Bound states of a network with four attractive vertices and one lead

The wires are AB, BE, CD, CL, DF, EH, FM, GI, JL of length 1; BC, DG, GJ, IK, JM of length 2. A half-infinite lead starts at L. A continuous ψ has the energy ∫ψ′² + Σαψ(vertex)², with α = −1/2 at B, E, G and I; α = 0 at A, C, J and K; α = 1 at D, F and H; α = 2 at L and M. Count the levels λ = −κ² below the continuum, and bound them.

Bounds on λ and κ are rounded outwards (lower ones down, upper ones up), and for the supersolution κ coth κℓ is rounded down and κ/sinh κℓ up. Percentages and factors come from the printed bounds, and are rounded up.

For given vertex values, named after the vertices, the least energy is approached with ψ linear on the wires and nearly constant on the leads:

A² + 2B² + 5C²/2 + 7D²/2 + 3E²/2 + 3F² + 3G²/2 + 2H² + I² + 2J² + K²/2 + 4L² + 7M²/2 − 2AB − BC − 2BE − 2CD − 2CL − 2DF − DG − 2EH − 2FM − 2GI − GJ − IK − 2JL − JM
= (A − B)² + 2(H − E/2)² + (E − B)² + (1/2)(K − I)² + (1/2)(I − 2G)² + 3(F − D/3 − M/3)² − (1/2)(G + D + J)² + 4(L − C/4 − J/4)² + (19/6)(M − 2D/19 − 3J/19)² + (69/19)(D − 19C/69 + 17J/138)² + (146/69)(J − 35C/584)² + (4595/2336)(C − 1168B/4595)² − (584/4595)B².

With two negative squares, there are exactly two negative levels.

Cutting every wire at its midpoint lowers all levels, and forcing ψ = 0 at a vertex's neighbours raises the lowest. Either way, each attractive vertex is left at the centre of a star, whose κ solves one equation.

vertex | cut star | pinned star
B | κ[2 tanh(κ/2) + tanh(κ)] = 1/2, κ ≤ 0.514 | unbound: Σ1/ℓ = 5/2 ≥ 1/2
E | κ[2 tanh(κ/2)] = 1/2, κ ≤ 0.723 | unbound: Σ1/ℓ = 2 ≥ 1/2
G | κ[tanh(κ/2) + 2 tanh(κ)] = 1/2, κ ≤ 0.461 | unbound: Σ1/ℓ = 2 ≥ 1/2
I | κ[tanh(κ/2) + tanh(κ)] = 1/2, κ ≤ 0.602 | unbound: Σ1/ℓ = 3/2 ≥ 1/2

So λ₁ ≥ −0.523. No pinned star binds, though the network does.

For given vertex values, the least energy plus κ²∫ψ² is a quadratic form. Its matrix Q has the diagonal α + κ×(leads) + Σκ coth κℓ and the off-diagonals −κ/sinh κℓ. At κ = 0.31, (κ coth κℓ, κ/sinh κℓ) is (1.031, 0.985) for ℓ = 1; (0.562, 0.470) for ℓ = 2. Rounded down and applied to (22, 23, 10, 9, 22, 4, 39, 11, 55, 12, 46, 5, 3), Q gives

A: 1.031×22 − 0.985×23 = 0.027
B: 2.124×23 − 0.985×(22 + 22) − 0.470×10 = 0.812
C: 2.624×10 − 0.470×23 − 0.985×(9 + 5) = 1.64
D: 3.624×9 − 0.985×(10 + 4) − 0.470×39 = 0.496
E: 1.562×22 − 0.985×(23 + 11) = 0.874
F: 3.062×4 − 0.985×(9 + 3) = 0.428
G: 1.655×39 − 0.470×(9 + 12) − 0.985×55 = 0.5
H: 2.031×11 − 0.985×22 = 0.671
I: 1.093×55 − 0.985×39 − 0.470×46 = 0.08
J: 2.155×12 − 0.470×(39 + 3) − 0.985×5 = 1.195
K: 0.562×46 − 0.470×55 = 0.002
L: 4.372×5 − 0.985×(10 + 12) = 0.19
M: 3.593×3 − 0.985×4 − 0.470×12 = 1.199

Such a positive vector with no negative row (a supersolution) makes Q positive semidefinite, so λ₁ ≥ −0.0961. In general Q has one negative pivot for each level below −κ². Take the pivots from A to M.

At κ = 0.296 they are 1.03, 1.17, 2.42, 3.21, 0.656, 2.75, 1.57, 0.545, 0.464, 1.81, 0.027, 1.03, 0.618, and at 0.295 the negative one is M's −0.44, so −0.08762 ≤ λ₁ ≤ −0.08702.
At κ = 0.189 they are 1.01, 1.07, 2.32, 3.12, 0.500, 2.70, 1.47, 0.029, 0.292, 1.42, −0.558, 0.198, 2.87, and at 0.188 the negative ones are K's −0.68 and L's −0.29, so −0.03573 ≤ λ₂ ≤ −0.03534.

Against those upper bounds, κ² of the deepest cut stars overstates the binding energies by at most a factor of 6.1 and a factor of 11, and the supersolution, with κ set just above the numerical ground state's, overstates the first by at most 11%.